Rydberg blockade on a 36-site patch of the triangular lattice, at detuning Δ = 6

36 atoms sit on a triangular grid of spacing 1 (dots are empty):
   1   .   2   3   4   .
 .   5   6   7   8   9
   .  10  11  12  13  14
15  16  17  18  19  20
  21  22  23  24  25   .
 .  26  27  28  29  30
  31  32  33  34   .   .
 .  35   .   .   .   .
  36   .   .   .   .   .
A radius of 1.3 blockades 80 pairs. No such pair may be doubly excited. In units of half the Rabi frequency, H = −Σ σˣᵢ − Δk on the allowed configurations, where k counts excited atoms and Δ = 6. Bound the lowest energy E₀.

Bounds, including those on Hψ/ψ, ⟨k⟩ and the cliques' levels, are rounded outwards (lower ones down, upper ones up). Widths come from the printed bounds.

Keeping the blockade only inside the cliques {1,5}, {2,3,7}, {4,8,9}, {6,10,11}, {12}, {13,14,20}, {15,16,21}, {17,18,23}, {19,24,25}, {22,26,27}, {28,33,34}, {29,30}, {31,32,35}, {36} enlarges the space, which can only lower the energy. Each clique is then a superatom whose drive grows as √size, with lowest level −(6 + √(36 + 4×3))/2 > −6.465, −(6 + √(36 + 4×2))/2 > −6.317 and −(6 + √(36 + 4×1))/2 > −6.163, so E₀ ≥ −10×6.465 − 2×6.317 − 2×6.163 = −89.61. Keeping it inside the larger parts {1…18} and {19…36}, with 1661 and 1689 states, certified diagonalization gives E₀ ≥ −43.507 − 49.299 = −92.806.

Off-diagonal elements are ≤ 0, so E₀ ≥ min Hψ/ψ for any ψ > 0 (Barta). The N(k) configurations with k excitations leave at most F(k) atoms free to be excited. Take ψ = 2.4ᵏ. Then Hψ/ψ (last column) is lowest for an excited set that leaves the most free:
k | N | F | −k/2.4 − 6k − 2.4F ≥
0 | 1 | 36 | −86.4
1 | 36 | 34 | −88.02
2 | 550 | 32 | −89.64
3 | 4693 | 29 | −88.85
4 | 24,784 | 26 | −88.07
5 | 84,891 | 23 | −87.29
6 | 192,313 | 20 | −86.5
7 | 288,691 | 17 | −85.72
8 | 283,523 | 14 | −84.94
9 | 177,174 | 11 | −84.15
10 | 67,288 | 9 | −85.77
11 | 14,470 | 6 | −84.99
12 | 1592 | 4 | −86.6
13 | 81 | 2 | −88.22
14 | 2 | 0 | −89.84
So this ψ gives E₀ ≥ −89.84. From above, ψ = 18ᵏ weights the rows by N×324ᵏ, mostly k = 13 (11.0%) and k = 14 (88.3%). The unrounded weights give ⟨k⟩ ≥ 13.875, so E₀ ≤ −(6 + 2/18)⟨k⟩ ≤ −84.79.

Now let ψ be any function of k. Barta gives E₀ ≥ −88.45 if every ratio r(k) = ψ(k+1)/ψ(k) has F(k)r(k) ≤ 88.45 − 6k − k/r(k−1). Rounding each down:
  r(0) = 88.45/36 → 2.456
  r(1) = (88.45 − 6 − 1/2.456)/34 → 2.413
  r(2) = (88.45 − 12 − 2/2.413)/32 → 2.363
  r(3) = (88.45 − 18 − 3/2.363)/29 → 2.385
  r(4) = (88.45 − 24 − 4/2.385)/26 → 2.414
  r(5) = (88.45 − 30 − 5/2.414)/23 → 2.451
  r(6) = (88.45 − 36 − 6/2.451)/20 → 2.5
  r(7) = (88.45 − 42 − 7/2.5)/17 → 2.567
  r(8) = (88.45 − 48 − 8/2.567)/14 → 2.666
  r(9) = (88.45 − 54 − 9/2.666)/11 → 2.824
  r(10) = (88.45 − 60 − 10/2.824)/9 → 2.767
  r(11) = (88.45 − 66 − 11/2.767)/6 → 3.079
  r(12) = (88.45 − 72 − 12/3.079)/4 → 3.138
  r(13) = (88.45 − 78 − 13/3.138)/2 → 3.153
and finally 88.45 − 84 − 14/3.153 ≈ 0.0098 ≥ 0. This is a tridiagonal eigenproblem with squared off-diagonals (k+1)F(k) = 36, 68, 96, 116, 130, 138, 140, 136, 126, 110, 99, 72, 52, 28. Rayleigh's upper bound replaces F(k) by its mean (k+1)N(k+1)/N(k), giving 36, 61.1, 76.8, 84.5, 85.6, 81.6, 73.6, 62.9, 50.6, 38.0, 26.0, 15.8, 8.60, 4.84.

Barta's and Rayleigh's bounds, each optimized separately, with parameters counted after symmetry and widths relative to the 0.79 that driving provably gains below −84:
  ψ(k), from the two tridiagonal eigenvalues (14 parameters): [−88.45, −84.79], 463%

Elsewhere ψ(k) gives [−8.03, −7.15] at Δ = −4, [−21.97, −16.89] at Δ = 0, [−38.91, −30.75] at Δ = 2 and [−281.40, −280.24] at Δ = 20. For large Δ the ends approach −14Δ − 28/Δ and −14Δ − 4.84/Δ.